Glauber dynamics of the Ising model with mixed couplings in a field on the stack of kagome layers

Every site of the stack of kagome layers (each site has 4 in-plane bonds and 2 interlayer bonds) has a spin + or −. A configuration's weight has a factor 4/5 per in-plane bond with equal spins, 5/3 per interlayer bond with equal spins and 5 per +. At rate 1 each site is redrawn given the rest. Bound the generator's least nonzero decay rate Δ, for all large periodic systems whose sides are multiples of 6 cells.

All bounds and ranges are rounded outwards (lower limits down, upper ones up). The percentage width comes from the printed bounds.

Dobrushin's bound. A one-site difference between two coupled copies heals at rate 1. It spreads to a neighbour no faster than its influence, the total variation by which it changes that neighbour's law. So Δ ≥ 1 − Σ influence. Throughout, outside neighbours are treated as independent, even if shared or adjacent, which only adds cases. A site's law, as one neighbour (the partner) changes, with one row for each value of its odds:
other neighbours | odds +:− without the partner | P(+) if the partner is +, − | influence (decimals rounded up)
in-plane bond (largest only):
in-plane +++, interlayer ++ | 64:9 | 256/301, 80/89 | 0.0484
in-plane +++, interlayer +− | 64:25 | 256/381, 16/21 | 80/889
in-plane +++, interlayer −− | 576:625 | 2304/5429, 144/269 | 0.1110
in-plane ++−, interlayer +− | 4:1 | 16/21, 5/6 | 1/14
in-plane ++−, interlayer −− | 36:25 | 144/269, 9/14 | 405/3766
in-plane +−−, interlayer +− | 25:4 | 5/6, 125/141 | 5/94
in-plane +−−, interlayer −− | 9:4 | 9/14, 45/61 | 81/854
in-plane −−−, interlayer −− | 225:64 | 45/61, 1125/1381 | 0.0770
interlayer bond (largest only):
in-plane ++++, interlayer + | 256:75 | 256/301, 256/381 | 0.1786
in-plane ++++, interlayer − | 768:625 | 256/381, 2304/5429 | 0.2476
in-plane +++−, interlayer + | 16:3 | 80/89, 16/21 | 256/1869
in-plane +++−, interlayer − | 48:25 | 16/21, 144/269 | 1280/5649
in-plane ++−−, interlayer + | 25:3 | 125/134, 5/6 | 20/201
in-plane ++−−, interlayer − | 3:1 | 5/6, 9/14 | 4/21
in-plane +−−−, interlayer − | 75:16 | 125/141, 45/61 | 1280/8601
in-plane −−−−, interlayer − | 1875:256 | 3125/3381, 1125/1381 | 0.1097
With the largest influences rounded up, 1 − (4·0.111 + 2·0.2476) gives Δ ≥ 0.0608.

Pairs. Minus the generator is a sum H of projectors hₓ = 1 − (conditional average over site x), which commute unless adjacent, so H² ≥ H + Σ{h,h′} over bonds. Also {h,h′} ≥ −c(h + h′), with c the two sites' maximal correlation given the rest. The largest distinct values:
bond | their odds without each other | joint weights | c²
in-plane | 576:625, 576:625 | [[331776,450000], [450000,390625]] | 0.0123
interlayer | 768:625, 768:625 | [[589824,288000], [288000,390625]] | 0.0613
So the largest c on each bond equals the largest influence, and this gains nothing on Dobrushin.

The coefficient of h may depend on the other sites, which h leaves alone. An exact check shows {h,h′} + ah + a′h′ ≥ 0 with these a, listed by the site's odds without its partner, for partner +, −:
interlayer bond: 256:75 → 0.25, 0.08; 768:625 → 0.33, 0.21; 625:48 → 0.22, −0.05; 15625:768 → 0.23, −0.08; 1875:256 → 0.29, −0.04; 16:3 → 0.22, 0.03; 48:25 → 0.28, 0.15; 25:3 → 0.21, −0.01; 75:16 → 0.25, 0.03; 3:1 → 0.26, 0.09
in-plane bond: 64:9 → 0.04, 0.13; 64:25 → 0.06, 0.18; 576:625 → 0.06, 0.17; 100:9 → 0.03, 0.1; 625:36 → 0.03, 0.07; 15625:576 → 0.02, 0.05; 625:64 → 0.04, 0.12; 225:64 → 0.06, 0.19; 4:1 → 0.06, 0.16; 36:25 → 0.07, 0.18; 25:4 → 0.05, 0.14; 9:4 → 0.07, 0.19
Over its bonds, a site's a add up, for example, to 2·0.25 + 4·0.04 = 0.66 amid in-plane ++++, interlayer ++; 0.08 + 0.33 + 4·0.06 = 0.65 amid in-plane ++++, interlayer +−; 2·0.22 + 0.13 + 3·0.03 = 0.66 amid in-plane +++−, interlayer ++; 0.03 + 0.28 + 0.18 + 3·0.06 = 0.67 amid in-plane +++−, interlayer +−; 2·0.15 + 0.17 + 3·0.07 = 0.68 amid in-plane +++−, interlayer −−; −0.01 + 0.26 + 2·0.16 + 2·0.05 = 0.67 amid in-plane ++−−, interlayer +−; 2·0.09 + 2·0.18 + 2·0.07 = 0.68 amid in-plane ++−−, interlayer −−; 2·0.03 + 0.06 + 3·0.19 = 0.69 amid in-plane +−−−, interlayer −−. The largest possible sum is 0.69, so Δ ≥ 0.31.

Clusters. A semidefinite program shares the products in H² among the bonds and the connected sets of k sites, so that each set's Σb{h,h′} + Σah is ≥ 0 for every boundary. Then Δ ≥ 1 − Σa, summed over the sets that contain a site.
k | shapes | boundary cases | Δ ≥ (each a constant) | Δ ≥ (each a depends on the neighbours) | unknowns in the latter | seconds
2 | 2 | 133 | 0.0612 | 0.359 | 44 | 0.1
3 | 4 | 2235 | 0.325 | 0.502 | 241 | 6
Without the positive products of non-neighbours, k = 3 gives 0.478.

Upper bound. Δ ≤ ⟨H²⟩/⟨H⟩ for any test function. Take Σεₓuₓ, with u = 1, −1 on +, − and ε having phases in multiples of π/3 whose differences have mean cosine −1/2 on in-plane bonds and 1 on interlayer bonds (averaging over the pattern's symmetric images gives every such bond that mean). With dₓ = hₓuₓ, the ratio is 1 + 2Σ_bonds Re(ε*ε′)⟨dd′⟩/Σ_sites |ε|²⟨d²⟩. Each average lies between its extremes over all boundary conditions of a surrounding patch:
patch | ⟨d²⟩ | ⟨dd′⟩ in-plane | ⟨dd′⟩ interlayer | Δ ≤
12 sites (0.03 s) | 0.372 to 0.717 | 0.0121 to 0.0483 | −0.136 to −0.045 | 0.841
14 sites (0.05 s) | 0.42 to 0.712 | 0.0143 to 0.0479 | −0.135 to −0.051 | 0.817
20 sites (1 s) | 0.449 to 0.695 | 0.0205 to 0.0468 | −0.131 to −0.072 | 0.734
Per cell, the last is 1 + (−6·0.0205 − 6·0.072)/(3·0.695). So 0.502 ≤ Δ ≤ 0.734, a width of 32% of the upper bound.